Energy bounds for the spin-½ transverse-field Ising chain with bonds from the substitution A → AB, B → AAAA

An infinite chain has spins Sₙ of length ½ (ħ = 1). A bond of type A adds −0.75 SˣₙSˣₙ₊₁ to H, and one of type B adds −SˣₙSˣₙ₊₁. Each site adds −0.5 Sᶻₙ. The letters are those of the infinite word that A → AB, B → AAAA generates. Bound the ground-state energy per site, e.

Bounds are rounded outwards (lower ones down, upper ones up). Gaps come from the printed bounds.

The word begins ABAAAAABABABABABAAAAABAA. The letter counts transform by [[1, 4], [1, 0]], with leading eigenvalue (1 + √17)/2, so A and B have frequencies (7 − √17)/4 and (−3 + √17)/4. Counting longer words in the substituted ones gives theirs likewise. Share each term equally among the windows of three spins that hold it. H is the sum of the windows' operators, so e is at least the mean of their lowest levels.

bonds | frequency | operator | lowest level
AA | (5 − √17)/2 | −0.375 Sˣ₁Sˣ₂ − 0.375 Sˣ₂Sˣ₃ − (1/6) Sᶻ₁ − (1/6) Sᶻ₂ − (1/6) Sᶻ₃ | −0.3018
AB | (−3 + √17)/4 | −0.375 Sˣ₁Sˣ₂ − 0.5 Sˣ₂Sˣ₃ − (1/6) Sᶻ₁ − (1/6) Sᶻ₂ − (1/6) Sᶻ₃ | −0.3203
BA | (−3 + √17)/4 | −0.5 Sˣ₁Sˣ₂ − 0.375 Sˣ₂Sˣ₃ − (1/6) Sᶻ₁ − (1/6) Sᶻ₂ − (1/6) Sᶻ₃ | −0.3203

So e ≥ −0.3122.

On four spins equal shares give −0.3074. Shares may depend on the word, if they still add up along the chain. These optimized and rounded ones do better:

bonds | frequency | operator | lowest level
AAA | (15 − 3√17)/8 | −0.18 Sˣ₁Sˣ₂ − 0.38 Sˣ₂Sˣ₃ − 0.19 Sˣ₃Sˣ₄ − 0.02 Sᶻ₁ − 0.22 Sᶻ₂ − 0.24 Sᶻ₃ − 0.02 Sᶻ₄ | −0.2911
AAB | (5 − √17)/8 | −0.18 Sˣ₁Sˣ₂ − 0.38 Sˣ₂Sˣ₃ − 0.26 Sˣ₃Sˣ₄ − 0.02 Sᶻ₁ − 0.22 Sᶻ₂ − 0.22 Sᶻ₃ − 0.04 Sᶻ₄ | −0.3002
ABA | (−3 + √17)/4 | −0.18 Sˣ₁Sˣ₂ − 0.48 Sˣ₂Sˣ₃ − 0.17 Sˣ₃Sˣ₄ − 0.02 Sᶻ₁ − 0.22 Sᶻ₂ − 0.22 Sᶻ₃ − 0.02 Sᶻ₄ | −0.2942
BAA | (5 − √17)/8 | −0.26 Sˣ₁Sˣ₂ − 0.4 Sˣ₂Sˣ₃ − 0.19 Sˣ₃Sˣ₄ − 0.04 Sᶻ₁ − 0.22 Sᶻ₂ − 0.24 Sᶻ₃ − 0.02 Sᶻ₄ | −0.3119
BAB | (−11 + 3√17)/8 | −0.26 Sˣ₁Sˣ₂ − 0.4 Sˣ₂Sˣ₃ − 0.26 Sˣ₃Sˣ₄ − 0.04 Sᶻ₁ − 0.22 Sᶻ₂ − 0.22 Sᶻ₃ − 0.04 Sᶻ₄ | −0.3215

So e ≥ −0.3005.

From above, cut the chain into blocks in symmetrized ground states, so that cut bonds average to zero. For example, open blocks have ground energies −0.534 for A, −0.559 for B, −1.106 for AAA, −1.133 for AAB, −1.134 for ABA and −1.160 for BAB. Optimized cuts give e ≤ −0.274 for blocks of up to 2 spins, −0.284 for 4, −0.2876 for 6, −0.2894 for 8, −0.2904 for 10, −0.2912 for 12 and −0.2917 for 14. With up to six, the main blocks are BABAB (26% of the spins), BAAAA (22%) and AAAAB (19%). After 7 substitutions A and B become blocks of 622 and 984 spins that tile the chain with the frequencies of A and B. On them, matrix-product states of bond dimension 16 have energies of at most −183.49 and −289.58, so the mean energy over the mean length gives e ≤ −0.2947.

In the optimized lower bounds below, each window may pass to the next any operator on their common spins, which can beat the shares printed above. A gap is the distance to −0.2947, as a fraction of |e| ≈ 0.2947.

spins | words | equal shares | gap | optimized | gap | time
3 | 3 | −0.3122 | 5.9% | −0.306 | 3.8% | 0.07 s
4 | 5 | −0.3074 | 4.3% | −0.3004 | 1.9% | 0.1 s
5 | 7 | −0.3047 | 3.4% | −0.2979 | 1.1% | 0.3 s
6 | 10 | −0.3029 | 2.8% | −0.2967 | 0.68% | 2 s

Hence −0.2967 ≤ e ≤ −0.2947. The lower bound comes from the optimized windows of six spins in this table, by a separate certificate that is not printed.